A particle in a polyiamond of 16 triangles

▲A ▼B ▲C ▼D ▲E ▼F ▲G
▼H ▲I ▼J ▲K ▼L ▲M ··
·· ▼N ▲O ▼P ·· ·· ··

These equilateral triangles of side 1 are joined along their common edges. Bound the lowest eigenvalue λ₁ of the continuum −∇² with hard walls. Then enclose the next levels.

Bounds are rounded outwards (lower ones down, upper ones up), and the tabulated levels μ are rounded down. Gaps and ratios come from the printed bounds.

The area is 4√3, so Faber–Krahn gives λ₁ ≥ 2.622. Along the three lattice directions, chord lengths ℓ are at most (4, 3, 3) in C; (3, 3, 3) in I, J and K; (4, 3, 2) in A, B, D and E. Each chord costs at least π²/ℓ², |∇ψ|² is 2/3 of the three squared derivatives' sum, and no triangle, listed or not, has a smaller Σ1/ℓ² than the first, so λ₁ ≥ (2π²/3)(1/16 + 1/9 + 1/9) ≥ 1.873.

Crouzeix–Raviart functions are linear on each triangle and match only at edge midpoints. Their lowest level μ obeys μu = 16u − 4s, where s sums u over the other edges of an edge's two triangles. By Collatz–Wielandt, the largest s/u for any positive u on the 18 inner edges bounds μ from below:

edge | u | s | s/u ≤
AB | 18 | 17 + 42 = 59 | 3.278
AH | 17 | 18 + 38 = 56 | 3.295
BC | 42 | 18 + 47 + 72 = 137 | 3.262
CD | 47 | 42 + 72 + 41 = 155 | 3.298
CJ | 72 | 42 + 47 + 69 + 79 = 237 | 3.292
DE | 41 | 47 + 32 + 54 = 133 | 3.244
EF | 32 | 41 + 54 + 10 = 105 | 3.282
EL | 54 | 41 + 32 + 68 + 37 = 178 | 3.297
FG | 10 | 32 | 3.200
HI | 38 | 17 + 69 + 38 = 124 | 3.264
IJ | 69 | 72 + 38 + 38 + 79 = 227 | 3.290
IN | 38 | 38 + 69 + 18 = 125 | 3.290
JK | 79 | 72 + 69 + 68 + 51 = 260 | 3.292
KL | 68 | 54 + 79 + 51 + 37 = 221 | 3.250
KP | 51 | 79 + 68 + 21 = 168 | 3.295
LM | 37 | 54 + 68 = 122 | 3.298
NO | 18 | 38 + 21 = 59 | 3.278
OP | 21 | 51 + 18 = 69 | 3.286

So μ ≥ 16 − 4×155/47 = 132/47, from CD. Liu's bound 1/λ₁ ≤ 1/μ + (0.1893h)² allows for what such functions miss on triangles of side h. With h = 1 it gives λ₁ ≥ 2.551. From above, take a continuous piecewise linear ψ with these values on the lattice with h = 1/2, where dots lie on the wall:

     ·   ·   ·   ·   ·   ·   ·
   ·   7  11  12   9   4   1   ·
 ·   7  15  20  17  10   ·   ·   ·
   ·  11  19  20  13   5   ·
     ·  11  16  12   ·   ·   ·
       ·   7   7   ·
         ·   ·   ·

With Σψ² = 3170 and Σψψ′ = 7652 over neighbouring pairs, λ₁ ≤ 32(9510 − 7652)/(9510 + 7652) ≤ 3.465. On finer meshes, the same two methods give:

h | edges | μ | lower | upper | gap/upper | time
1/2 | 84 | 3.111375 | 3.027 | 3.459 | 12% | 6 ms
1/4 | 360 | 3.189 | 3.166 | 3.298 | 4.0% | 10 ms
1/8 | 1488 | 3.215 | 3.209 | 3.251 | 1.3% | 20 ms
1/16 | 6048 | 3.2245 | 3.223 | 3.237 | 0.43% | 0.4 s (also bounding λ₂ to λ₉)

The finest mesh also proves λ₂ ≥ ρ = 7.11. For a normalized trial state u of energy Λ < ρ and a field σ with div σ = −Λu, let η² = ∫|σ − ∇u|². Lehmann–Goerisch gives 1/λ₁ ≤ 1/Λ + ρη²/(Λ²(ρ − Λ)).

degree | triangles | η² | lower | upper Λ | gap/upper | time
2 | 64 | 0.020 | 3.208 | 3.245 | 1.1% | 10 ms
4 | 64 | 0.0041 | 3.2247 | 3.2323 | 0.24% | 20 ms
2 | 120, graded | 0.0042 | 3.2259 | 3.23361 | 0.24% | 20 ms
4 | 176, graded | 2.1×10⁻⁵ | 3.229669 | 3.229708 | 0.0012% | 30 ms

With λ₆ ≥ 15.7 and five trial states of degree 4, the matrix form of the same bound gives:

level | Liu, h = 1/16 | lower | upper | upper over λ₁'s
2 | 7.115 | 7.14907 | 7.14952 | 2.21
3 | 8.352 | 8.37030 | 8.37036 | 2.59
4 | 12.65 | 12.7409 | 12.7440 | 3.95
5 | 14.20 | 14.2627 | 14.2640 | 4.42